The order of 2 forms of C₃H₃N, by two-sided energy bounds

A. Acrylonitrile, C₃H₃N, is the planar all-trans zigzag CH₂–CH(CN), numbered 1 to 2 in that order, with C3–N4 on C2. Its chain bonds lie in the yz plane at ±30° to +y, with the even atoms towards +z, and all its angles are 120° (180° at a triple bond), with the zigzag continued by the CN on C2. It has C1–C2 = 1.34, C2–C3 = 1.43, C3–N4 = 1.16 and C–H = 1.09 Å. Its state is the lowest ¹A′ in Cs, from π₁² π₂².
B. Azete, C₃H₃N, is the planar ring N–CH–CH–CH, numbered 1 to 4 in that order. The ring atoms lie on a circle in the yz plane, with z pointing from its centre to N1 and numbers increasing from +z towards +y, and outside bonds are radial. It has N1–C2 = 1.28, C2–C3 = 1.55, C3–C4 = 1.34, C4–N1 = 1.55 and C–H = 1.09 Å. Its state is the lowest ¹A′ in Cs, from π₁² π₂².

At each geometry Ĥ is the Coulomb Hamiltonian of 4 π electrons (24 more are frozen) in 4 orbitals: the highest occupied π orbitals of restricted Hartree–Fock in cc-pVDZ, and the virtual combinations that complete the STO-3G π space by largest overlap. Its rounded integrals define a finite-basis problem, not the continuum one. Bound the energy differences, in mEh, from k Lanczos steps on each Hartree–Fock (HF) determinant. Bounds are rounded outwards. Widths are taken from the printed bounds; other table entries, intermediate steps and diagnostics use unrounded values.

As exceptions, Ritz differences, bounds on differences and percentages based on them come from bounds that are already rounded. The percentage after “at least” is rounded down.

Count each spectrum from its own HF energy (−169.780 Eh for A), so that the first Lanczos element is a₁ = 0. Later diagonal elements are a_k, and off-diagonal ones b_k. β is the second level rounded down, proved by an untimed Cholesky factorization of the whole matrix with its lowest state lifted. Percentages are the largest uncertified weights of excitations.
form | HF energy | states | second level | β | largest part of b₁² | b₁ | a₂ | b₂
A | 0 | 20 | 29% π₁ → π₃ | 337 | 32% π₁ π₂ → π₃ π₄ | 205.83 | 837.88 | 296.68
B | 132.42438 | 20 | 64% π₂ → π₃ | 205 | 48% π₁ π₂ → π₃ π₄ | 218.67 | 772.34 | 302.74

The lowest Ritz value U is an upper bound, and Temple's U − σ²/(β − U) a lower one. Lehmann's, the best from the same moments, is the lowest level after adding the diagonal element that makes β an eigenvalue. Take k = 2. For A, U = 837.88/2 − √(837.88²/4 + 205.83²) ≈ −47.83, with the residual σ = 296.68×47.83/√(205.83² + 47.83²) = 67.15, so Temple gives −47.83 − 67.15²/384.83 ≈ −59.6. Lehmann's extra element is 337 + 296.68²/(837.88 − 337 + 205.83²/337) = 477.5, which gives −58.0. For B, U = 772.34/2 − √(772.34²/4 + 218.67²) ≈ −57.61, with the residual σ = 302.74×57.61/√(218.67² + 57.61²) = 77.13, so Temple gives −57.61 − 77.13²/262.61 ≈ −80.3. Lehmann's extra element is 205 + 302.74²/(772.34 − 205 + 218.67²/205) = 319.5, which gives −77.3.

To enclose the difference between B and A (uncertified, 119.3), start from that of the HF energies, add a bound on the first one's correlation energy, and subtract the opposite bound on the second's. The correlation energies shown use Lehmann's bound:
k | ms | correlation, A | correlation, B | Ritz difference (no bound) | Temple | Lehmann | width/difference
1 | 0.2 | [−125.8, 0] | [−233.3, 0] | 132.4 | [−100.9, 258.3] | [−100.9, 258.3] | 3.0
2 | 0.3 | [−58.0, −47.8] | [−77.3, −57.6] | 122.6 | [99.9, 134.5] | [102.9, 132.9] | 0.25
3 | 0.4 | [−52.6, −51.4] | [−66.3, −63.3] | 120.52 | [116.7, 122.0] | [117.5, 121.8] | 0.036
4 | 0.5 | [−52.09, −51.95] | [−65.21, −64.72] | 119.65 | [118.93, 119.84] | [119.16, 119.80] | 0.0054
6 | 0.6 | [−52.049, −52.045] | [−65.172, −65.165] | 119.30 | [119.293, 119.313] | [119.297, 119.309] | 0.00010

Against the uncertified −52.048 and −65.170, the printed upper bounds at k = 4 are off by 0.098 and 0.45, which cancel to 0.352 in their difference. In the enclosure they add, along with Lehmann's 0.042 and 0.04, to 0.63 before its own rounding. The first row to prove that B lies above A is k = 2. Correlation within this space lowers the difference by at least 9.9%.

form | largest weights (uncertified) | correlation, k = 6 | above A | kJ/mol | CCSD(T), kJ/mol
A | 94% RHF and 2.3% π₂² → π₃² | [−52.049, −52.045] | 0 | 0 | 0
B | 91% RHF and 3.7% π₁ π₂ → π₃ π₄ | [−65.172, −65.165] | [119.297, 119.309] | [313.21, 313.25] | 302.6

The last column, uncertified, correlates the valence electrons in all of cc-pVDZ. It puts B 3.4% below the middle of its interval.